Bosons with pair hopping on the diamond lattice at filling 1

Each site of the infinite diamond lattice holds any number of bosons, n = b†b. A site has 4 neighbours.
H = −Σ_⟨ij⟩ K_ij + Σ u_i, with K_ij = b_i†b_j + (1/3)b_i†²b_j² + h.c. and u = 3n(n − 1).
Bound e, the lowest energy per site at mean density ⟨n⟩ = 1.

Bounds and percentage ranges are rounded outwards (lower ends down, upper ends up). Gaps and other percentages come from the printed numbers.

Anderson's bound writes H as a sum of overlapping cluster Hamiltonians h, each at least its lowest level. A chemical potential handles the density: replacing u by v = u + n shifts e by 1. Each h conserves N = Σ n, so small N can be diagonalized (levels at or near the minimum are rounded down, to certified floors). For the tail of large N, h is bounded by a sum of one-site floors, since K_ij ≤ κ_i + κ_j with κ = (2/3)n + (1/3)n².
A bond has h = −K₁₂ + ¼(v₁ + v₂). On |1, 1⟩, |2, 0⟩ (symmetrized) it is [1/2, −2; −2, 4/3]. For N = 0…4 the lowest levels are 0, −0.75, −1.1263, −1.069, −0.595. For whole n the floor is (5/12)n² − (7/6)n ≥ n − 2.75 on each end, so h ≥ N − 5.5, which is at least −0.5 from N = 5 on. So e ≥ −1 + 2 × (−1.1263) ≥ −3.253.

For the star of bonds around a site, let h be 0.56u + 0.53n at the centre, plus the mean of 0.44u + 1.02n − 2K over its 4 neighbours. For N = 0…8 the lowest levels are 0, −0.617, −0.974, −1.196, −1.305, −1.3058, −1.198, −0.982, −0.658, and none is below −0.227 from there to N = 11. For whole n the floor is (76/75)n² − (149/60)n ≥ 0.6n − 317/150 on the centre and (49/300)n² − (49/120)n ≥ 0.6n − 1.555 on each of 4 tips, so h ≥ 0.6N − 25/3, which is at least −1.1334 from N = 12 on. The stars add up to H with u replaced by u + 1.55n, so e ≥ −1.55 − 1.3058 ≥ −2.856.

Trial states bound e from above. The best Gutzwiller product of one-site states that was found has probabilities P(0), P(1), … ≈ 0.288, 0.476, 0.190, 0.040, 0.005, 0.001, <0.001, … with |⟨b⟩| = 0.98. From its unrounded amplitudes, on-site energy 2.088 and hopping −4.7 give e ≤ −2.612. Products of clusters of 2 sites, holding 1/4 of the bonds, give −2.621. Those of 4 sites, holding 3/8 of the bonds, give −2.627.

In the table, a cluster's bonds first have equal weights within a class, each with its share of its ends. Then each u, n and bond gets its own weight. The chemical potential is optimized for every entry. Sectors up to the listed N are certified one by one, on symmetric states, which hold the lowest level by Perron–Frobenius. A double star is a bond and every bond that touches it. Gaps from the reweighted bounds to −2.627 are relative to T = 4.68, the size of the hopping energy in the cluster product.
clusters | sites | N ≤ | states in the largest sector | e ≥ (equal) | e ≥ (reweighted) | gap | seconds
bonds | 2 | 24 | 13 | −3.253 | −3.253 | 13% | 0.04
stars | 5 | 13 | 194 | −2.860 | −2.856 | 4.9% | 0.1
hexagons | 6 | 15 | 1353 | −2.853 | −2.853 | 4.8% | 0.3
double stars | 8 | 19 | 20449 | −2.795 | −2.779 | 3.2% | 6

Once averaged over the lattice's symmetries, a state has the same ⟨n⟩, ⟨u⟩ and ⟨K⟩ throughout each class, and reweighting exploits that. The optimum of the equally weighted double stars has these uncertified averages:
part | averages | its best share of the class's u or K
α: 2 sites of degree 4 | ⟨n⟩ = 1.00, ⟨u⟩ = 1.86 | 0.68
β: 6 sites of degree 1 | ⟨n⟩ = 1.00, ⟨u⟩ = 1.75 | 0.32
1 bond α–α | ⟨K⟩ = 2.24 | 0.30
6 bonds α–β | ⟨K⟩ = 2.32 | 0.70
After reweighting, ⟨u⟩ = 1.85 on sites and ⟨K⟩ = 2.31 on bonds. Leaving the weights of n, of u or of the bonds unoptimized gives −2.779, −2.790 or −2.793. With all weights free, also making equivalent sites agree on every P(n) up to n = 4 adds nothing visible. At the reweighted optimum (−2.779) the 8-site cluster has N = 8, and P(n) ≈ 0.267, 0.504, 0.194, 0.032, 0.003, <0.001, … on a site of degree 4, against 0.285, 0.480, 0.191, 0.039, 0.005, <0.001, … in the cluster product. Thus −2.779 ≤ e ≤ −2.627, and the Gutzwiller bound is too high by 0.32% to 3.6% of T.

With the hopping scaled by s, using reweighted hexagons:
s | e ≥ | Gutzwiller e ≤ | its largest |⟨b⟩|
1/4 | −0.178 | 0.000 | 0
1/2 | −0.787 | −0.515 | 0.87
3/4 | −1.749 | −1.484 | 0.95
5/4 | −4.024 | −3.819 | 0.99
As e is concave in s, the true hopping energy at s = 1 is at least (−4.024 + 2.627)/0.25 = −5.588 and at most (−2.627 + 0.787)/0.5 = −3.68.